The best order of 6 unequal parallel dipoles in a linear harmonic trap

6 classical particles move on the x axis: 3 of kind A (moment q = 1, trap energy 0.5x²), 2 of kind B (moment q = 4, trap energy 2x²) and 1 of kind C (moment q = 9, trap energy 4.5x²). A pair at distance r adds qq′/r³. Find the order in the ground state, and enclose its energy E₀.

Bounds, including the cost of other orders, are rounded outwards (lower ones down, upper ones up), and the closest rival's energy down and its slack up. Percentages come from the printed bounds.

Clusters first. Write each trap energy as kx²/2. The k total 20, so Lagrange's identity bounds the trap energy below by Σ_pairs kk′r²/40, and each pair can be minimized alone.
pair | number | energy | best r | minimum
AA | 3 | (1/40)r² + 1/r³ | 2.268 | 0.2143
AB | 6 | (1/10)r² + 4/r³ | 2.268 | 0.8573
AC | 3 | (9/40)r² + 9/r³ | 2.268 | 1.9288
BB | 1 | (2/5)r² + 16/r³ | 2.268 | 3.4290
BC | 2 | (9/10)r² + 36/r³ | 2.268 | 7.7153
So E₀ ≥ 30.43. The sum of a triple's three such pair energies has the minimum (certified as below) AAA 0.849 (×1), ABA 2.200 (×6), ACA 4.363 (×3), ABB 6.089 (×3), ACB 11.579 (×6), BCB 22.849 (×1). Each pair lies in 4 triples, and dividing the total by 4 gives E₀ ≥ 34.43. The 15 clusters of 4, divided by 6, give 39.54. The 6 clusters of 5, divided by 4, give 43.90.

In a fixed order each pair energy is convex in x′ − x, so it lies above its tangent at trial positions, a constant force 3qq′/r⁴. The particles then decouple. With G the net force on one from the others, minimizing kx²/2 − Gx gives E ≥ E_trial − Σ (kx − G)²/(2k) for that whole order. Take AABCBA at −3.76, −2.77, −1.56, 0.17, 1.96, 3.37. For each later particle, a row gives the distance, the pair energy and the force on that particle.
A₁ | 0.99, 1.03061, 3.1231 | 2.2, 0.37566, 0.5123 | 3.93, 0.14827, 0.1132 | 5.72, 0.02137, 0.0112 | 7.13, 0.00276, 0.0012
A₂ | 1.21, 2.2579, 5.5981 | 2.94, 0.35416, 0.3614 | 4.73, 0.0378, 0.024 | 6.14, 0.00432, 0.0021
B₃ | 1.73, 6.95287, 12.057 | 3.52, 0.36685, 0.3127 | 4.93, 0.03338, 0.0203
C₄ | 1.79, 6.27687, 10.5199 | 3.2, 0.27466, 0.2575
B₅ | 1.41, 1.42693, 3.036
particle | G | kx | slack
A₁ | −3.761 | −3.76 | 5.0×10⁻⁷
A₂ | −2.8625 | −2.77 | 0.0043
B₃ | −6.2796 | −6.24 | 0.00020
C₄ | 1.7542 | 1.53 | 0.0028
B₅ | 7.8318 | 7.84 | 8.4×10⁻⁶
A₆ | 3.3171 | 3.37 | 0.0014
The rows' pair energies sum to 1.57867 + 2.65418 + 7.3531 + 6.55153 + 1.42693, and the trap adds 29.26415. The minimum for AABCBA is therefore in [48.8198, 48.8286].

trial for AABCBA | lower | upper | gap/E₀
equal spacing 1.4 from −3.9, matched to the equilibrium | −51 | 56 | 219%
equilibrium rounded to 0.1 | 48.09 | 48.91 | 1.7%
equilibrium rounded to 0.01 | 48.8198 | 48.8286 | 0.018%
equilibrium rounded to 0.001 | 48.82768 | 48.82782 | 0.00029%
Measured from the final upper bound, the cluster bounds leave 38%, 29%, 19% and 10%.

The closest rival, AACBBA, taken at −3.52, −2.5, −0.99, 0.69, 2.15, 3.53, has the unbalanced forces 0.038, −0.066, 0.029, 0.203, −0.196, 0.031, so it can't go below its energy less its slack, 50.206 − 0.014 = 50.192. Certifying all 30 orders (up to reflection) at their equilibria, in interval arithmetic, took 0.05 s. The table has the lowest 14 and the highest two.
rank | order | spacings | E, at least
1 | AABCBA | 0.99, 1.21, 1.73, 1.79, 1.40 | 48.82780
2 | AACBBA | 1.02, 1.51, 1.68, 1.45, 1.38 | 50.20
3 | ABACBA | 1.38, 1.09, 1.30, 1.78, 1.40 | 50.41
4 | AABCAB | 0.99, 1.21, 1.73, 1.33, 1.13 | 51.39
5 | AAACBB | 0.97, 0.87, 1.39, 1.69, 1.51 | 51.60
6 | AAABCB | 0.96, 0.85, 1.11, 1.69, 1.85 | 51.86
7 | AABBCA | 0.98, 1.20, 1.41, 1.67, 1.74 | 51.87
8 | AABACB | 0.98, 1.19, 1.06, 1.27, 1.85 | 52.61
9 | ABACAB | 1.38, 1.09, 1.29, 1.33, 1.13 | 53.02
10 | AACBAB | 1.01, 1.51, 1.66, 1.06, 1.09 | 53.39
11 | AACABB | 1.01, 1.50, 1.25, 1.03, 1.48 | 53.87
12 | ABABCA | 1.36, 1.05, 1.03, 1.66, 1.73 | 54.10
13 | ABCAAB | 1.40, 1.77, 1.25, 0.76, 1.08 | 54.12
14 | ABBACA | 1.37, 1.43, 1.02, 1.25, 1.73 | 54.15
29 | BAAABC | 1.03, 0.71, 0.70, 0.96, 1.63 | 65.70
30 | BBAAAC | 1.44, 0.95, 0.68, 0.69, 1.18 | 67.19
The first equilibrium's energy is at most 48.82781. So 48.82780 ≤ E₀ ≤ 48.82781, and the ground state is AABCBA. Any inequivalent order costs at least 1.3 more, about 2.7% of E₀.